A one-dimensional cluster A₂BC with contact forces

The real line holds two bosons A of mass 1, one particle B of mass 1 and one particle C of mass 5. H = Σpᵢ²/2mᵢ + Σgᵢⱼδ(xᵢ − xⱼ) over six pairs (ħ = 1), where g(AA) = −2, g(AB) = −2, g(AC) = −1 and g(BC) = 0. Is A₂BC stable, and where is the bottom E of its spectrum?

Decimal bounds, including those on the margin of stability, are rounded outwards (lower ones down, upper ones up). Percentages come from the printed bounds.

A pair of reduced mass μ has the cusp exp(−κ|x|), with κ = −μg: κ(AA) = 2 × 1/2 = 1, κ(AB) = 2 × 1/2 = 1, κ(AC) = 1 × 5/6 = 5/6 and κ(BC) = 0 × 5/6 = 0. So A₂ is bound at −½ × 1 × 2 = −1, AB is bound at −½ × 1 × 2 = −1 and AC is bound at −½ × 5/6 × 1 = −5/12.

Hall–Post: the internal kinetic energy is the sum of the pairs' relative ones with weights (mᵢ + mⱼ)/8, and each weight divides that pair's energy. That gives E ≥ −1/(1/4) − 2 × 1/(1/4) − 2 × (5/12)/(3/4) = −118/9 ≥ −13.1112.

Barta: E is at least the least Hψ/ψ of any positive ψ. The product ψ of the six cusps cancels every δ, and decays in each gap at the rate a = Σκ of the pairs spanning it. With vᵢ = −∂ᵢ ln ψ/mᵢ, the six orderings up to reflection have
ordering | a | v | Hψ/ψ = −Σ½mv² | probability, rounded to sum to 1
AABC | 17/6, 11/3, 5/3 | −17/6, −5/6, 2, 1/3 | −289/72 − 25/72 − 2 − 5/18 = −239/36 | 0.1471
AACB | 17/6, 11/3, 2 | −17/6, −5/6, 1/3, 2 | −289/72 − 25/72 − 5/18 − 2 = −239/36 | 0.1225
ABAC | 17/6, 17/6, 5/3 | −17/6, 0, 7/6, 1/3 | −289/72 − 49/72 − 5/18 = −179/36 | 0.1903
ABCA | 17/6, 17/6, 17/6 | −17/6, 0, 0, 17/6 | −289/72 − 289/72 = −289/36 | 0.1119
ACAB | 17/6, 17/6, 2 | −17/6, 0, 5/6, 2 | −289/72 − 25/72 − 2 = −229/36 | 0.1586
BAAC | 2, 17/6, 5/3 | −2, −5/6, 7/6, 1/3 | −2 − 25/72 − 49/72 − 5/18 = −119/36 | 0.2696
The least value, in ABCA, proves E ≥ −289/36 ≥ −8.0278. The probabilities go as 1/Πa, and averaging with their unrounded values gives E ≤ −5933/1072 ≤ −5.5345.

The v need not be a gradient. Squaring ∂ᵢ + mᵢvᵢ proves E ≥ −max Σ½mv² whenever the separation speeds of two neighbours, before and after their exchange, add up to at least −2g: 4 for AA, 4 for AB, 2 for AC and 0 for BC. The optimum rounds to this, with v reversed and negated in mirror images.
ordering | v | Σ½mv²
AABC | −2.76, −0.76, 1.68, 0.36 | 5.8328
AACB | −2.76, −0.76, 0.36, 1.68 | 5.8328
ABAC | −2.97, −0.68, 0.88, 0.56 | 5.81285
ABCA | −2.49, 0.02, 0.02, 2.34 | 5.83905
ACAB | −2.43, −0.12, 0.76, 2.25 | 5.8085
BAAC | −2.8, −1.09, 0.91, 0.6 | 5.8281
In ACAB, for instance, AC has 2.31 − 0.31 = 2 with CAAB, CA has 0.88 + 1.12 = 2 with AACB and AB has 1.49 + 2.51 = 4 with ACBA. Hence E ≥ −5.83905.

For an upper bound, let the rate in a gap depend freely on the two groups that it separates: a = 2.7 for A–ABC, 2.3 for B–A₂C, 2.2 for C–A₂B, 3.6 for A₂–BC and 3.1 for AB–AC.
ordering | probability, rounded to sum to 1 | v | Σ½mv² | contacts Σga
AABC | 0.1530 | −2.7, −0.9, 1.4, 0.44 | 5.514 | −5.4 − 7.2 = −12.6
AACB | 0.1463 | −2.7, −0.9, 0.26, 2.3 | 6.864 | −5.4 − 3.6 = −9
ABAC | 0.1776 | −2.7, −0.4, 0.9, 0.44 | 4.614 | −5.4 − 6.2 − 2.2 = −13.8
ABCA | 0.1447 | −2.7, −0.4, 0.08, 2.7 | 7.386 | −5.4 − 2.7 = −8.1
ACAB | 0.1699 | −2.7, −0.08, 0.8, 2.3 | 6.626 | −2.7 − 3.1 − 4.6 = −10.4
BAAC | 0.2085 | −2.3, −0.8, 0.9, 0.44 | 3.854 | −4.6 − 6.2 − 2.2 = −13
The unrounded entries give E ≤ −5.6794, and sums of 3, 8 and 24 such functions, with identical particles told apart and then symmetrized, give −5.7112, −5.7325 and −5.7411 (1.4 s).

Against E ≤ −5.7411, relative gaps are 128% for Hall–Post, 40% for Barta and 1.5% for the unrounded v, whose bound is −5.8255 (20 ms). Uncertified, the optimum's multipliers (and the trial state) give probability 0.158 (0.187) to BAAC, 0.194 (0.186) to ACAB and 0.149 (0.164) to ABAC, the trial state's three likeliest orderings, while ⟨δ⟩ is 1.50 (1.48) for AA, 1.42 (1.42) for AB, 1.47 (1.42) for AC and 1.00 (1.09) for BC.

The same bound on the fragments gives thresholds of −4 for C + A₂B, at least −2.4624 for B + A₂C, at least −1.5797 for A + ABC, −17/12 for AB + AC and −1 for A₂ + BC. So A₂BC is stable, by at least 1.7411 and at most 1.8255, against C + A₂B.